Quantum Max Cut on a 4-regular graph with 13 vertices and 26 edges

On 13 qubits, hᵢⱼ = (1 − SWAPᵢⱼ)/2 projects on a singlet. Bound the top eigenvalue λ of Σ hᵢⱼ over the 26 edges 1–2, 1–3, 1–5, 1–6, 2–3, 2–6, 2–12, 3–4, 3–10, 4–5, 4–8, 4–13, 5–6, 5–10, 6–7, 7–8, 7–9, 7–13, 8–9, 8–11, 9–10, 9–12, 10–11, 11–12, 11–13, 12–13.

Bounds are rounded outwards (lower ones down, upper ones up). Percentages come from the printed bounds, and the share of λ that the matching achieves is rounded down.

Any state's score bounds λ from below. A maximum cut, {1,4,6,8,10,12,13} | {2,3,5,7,9,11}, misses 1–6, 2–3, 4–8, 4–13, 7–9, 12–13, and scores 20/2 as a product state. Singlets on the matching 1–6, 2–12, 3–10, 4–13, 7–9, 8–11 leave 1/4 on the other edges, and score 6 + 20/4 = 11.

From above, a star of d edges has Σh ≤ (d+1)/2, so the positive parts of 2⟨h⟩ − 1 form a fractional matching. Its dual, yᵢ + yⱼ ≥ 1 with y = 1/2 on every vertex, gives λ ≤ (26 + 6.5)/2 = 16.25.

Squares of Hermitian operators are nonnegative, and expand by h² = h and {hᵢⱼ, hᵢₖ} = (hᵢⱼ + hᵢₖ − hⱼₖ)/2. Images are under (2 6)(3 5)(4 10)(7 12)(8 11)(9 13).
  (7 − 3(h₁,₂ + h₂,₁₂) − 2h₂,₃ − 4h₂,₆)² = 49 − 19.5(h₁,₂ + h₂,₁₂) − 14h₂,₃ − 24h₂,₆ − 3(h₁,₃ + h₃,₁₂) − 6(h₁,₆ + h₆,₁₂) − 4.5h₁,₁₂ − 4h₃,₆, weight 5, 2 images
  (8 − 4h₁,₃ − 2h₂,₃ − 3(h₃,₄ + h₃,₁₀))² = 64 − 32h₁,₃ − 18h₂,₃ − 25.5(h₃,₄ + h₃,₁₀) − 4h₁,₂ − 6(h₁,₄ + h₁,₁₀) − 3(h₂,₄ + h₂,₁₀) − 4.5h₄,₁₀, weight 4, 2 images
  (5 − 2(h₃,₄ + h₄,₅ + h₄,₈ + h₄,₁₃))² = 25 − 10(h₃,₄ + h₄,₅ + h₄,₈ + h₄,₁₃) − 2(h₃,₅ + h₃,₈ + h₃,₁₃ + h₅,₈ + h₅,₁₃ + h₈,₁₃), weight 18, 2 images
  (6 − 2(h₄,₈ + h₇,₈) − 3(h₈,₉ + h₈,₁₁))² = 36 − 12(h₄,₈ + h₇,₈) − 16.5(h₈,₉ + h₈,₁₁) − 2h₄,₇ − 3(h₄,₉ + h₄,₁₁ + h₇,₉ + h₇,₁₁) − 4.5h₉,₁₁, weight 8, 2 images
  (6 − 3(h₂,₁₂ + h₉,₁₂) − 2(h₁₁,₁₂ + h₁₂,₁₃))² = 36 − 16.5(h₂,₁₂ + h₉,₁₂) − 12(h₁₁,₁₂ + h₁₂,₁₃) − 4.5h₂,₉ − 3(h₂,₁₁ + h₂,₁₃ + h₉,₁₁ + h₉,₁₃) − 2h₁₁,₁₃, weight 11, 2 images
  (5 − 2(h₄,₁₃ + h₇,₁₃ + h₁₁,₁₃ + h₁₂,₁₃))² = 25 − 10(h₄,₁₃ + h₇,₁₃ + h₁₁,₁₃ + h₁₂,₁₃) − 2(h₄,₇ + h₄,₁₁ + h₄,₁₂ + h₇,₁₁ + h₇,₁₂ + h₁₁,₁₂), weight 10, 2 images
  (3 − 2(h₁,₂ + h₁,₃ + h₂,₃))² = 9 − 6(h₁,₂ + h₁,₃ + h₂,₃), weight 23, 2 images
  (3 − 2(h₇,₈ + h₇,₉ + h₈,₉))² = 9 − 6(h₇,₈ + h₇,₉ + h₈,₉), weight 5, 2 images
The weighted sum is ≥ 0, with constant 2×5×49 + 2×4×64 + 2×18×25 + 2×8×36 + 2×11×36 + 2×10×25 + 2×23×9 + 2×5×9 = 4274. Dropping non-edges, each coefficient of −h should reach 281:
  1–2, 1–6: 5×19.5 + 5×6 + 4×4 + 23×6 = 281.5
  1–3, 1–5: 5×3 + 4×32 + 23×6 = 281
  2–3, 5–6: 5×14 + 4×18 + 23×6 = 280, short by 1 each
  2–6: 2×5×24 = 240, short by 41
  2–12, 6–7: 5×19.5 + 11×16.5 = 279, short by 2 each
  3–4, 5–10: 4×25.5 + 18×10 = 282
  3–10, 4–5: 4×25.5 + 18×10 = 282
  4–8, 10–11: 18×10 + 8×12 = 276, short by 5 each
  4–13, 9–10: 18×10 + 10×10 = 280, short by 1 each
  7–8, 11–12: 8×12 + 11×12 + 10×2 + 5×6 = 278, short by 3 each
  7–9, 12–13: 8×3 + 11×12 + 10×10 + 5×6 = 286
  7–13, 9–12: 11×16.5 + 10×10 = 281.5
  8–9, 11–13: 8×16.5 + 11×2 + 10×10 + 5×6 = 284
  8–11: 2×8×16.5 = 264, short by 17
Since h ≤ 1, λ ≤ (4274 + 82)/281 < 15.5018.

Diagonalization certifies 13.5020 ≤ λ ≤ 13.5021. Measured from the lower end, the stars are 20% off and these squares 15%. At level k of a hierarchy, a semidefinite program finds the best sum of squares of degree-k polynomials in Paulis or swaps:
  Pauli level 1 (42 moments): λ ≤ 19.5910, 45% off
  swap level 1 (1137 moments, 0.6 s): λ ≤ 14.2105, 5.2% off
  Pauli level 2 (1137 moments, 1 s): λ ≤ 13.9501, 3.3% off

Uncertified ⟨h⟩ at swap level 1 (in brackets, the top eigenstate), for one edge of each symmetry class: 0.35 (0.27) on 1–2, 0.65 (0.66) on 1–3, 0.42 (0.39) on 2–3, 0.68 (0.84) on 2–6, 0.62 (0.45) on 2–12, 0.60 (0.63) on 3–4, 0.54 (0.52) on 3–10, 0.53 (0.39) on 4–8, 0.63 (0.57) on 4–13, 0.51 (0.46) on 7–8, 0.39 (0.35) on 7–9, 0.68 (0.73) on 7–13, 0.48 (0.51) on 8–9, 0.72 (0.78) on 8–11. The relaxation puts 24.362 on the 78 pairs within {1…13}, where a total spin ≥ 1/2 allows (13 − 1)(13 + 3)/8 = 24. That constraint alone gives 14.0411, closing 24% of the gap.

By the printed squares alone, the matching achieves 11/15.5018 ≥ 70.9% of λ.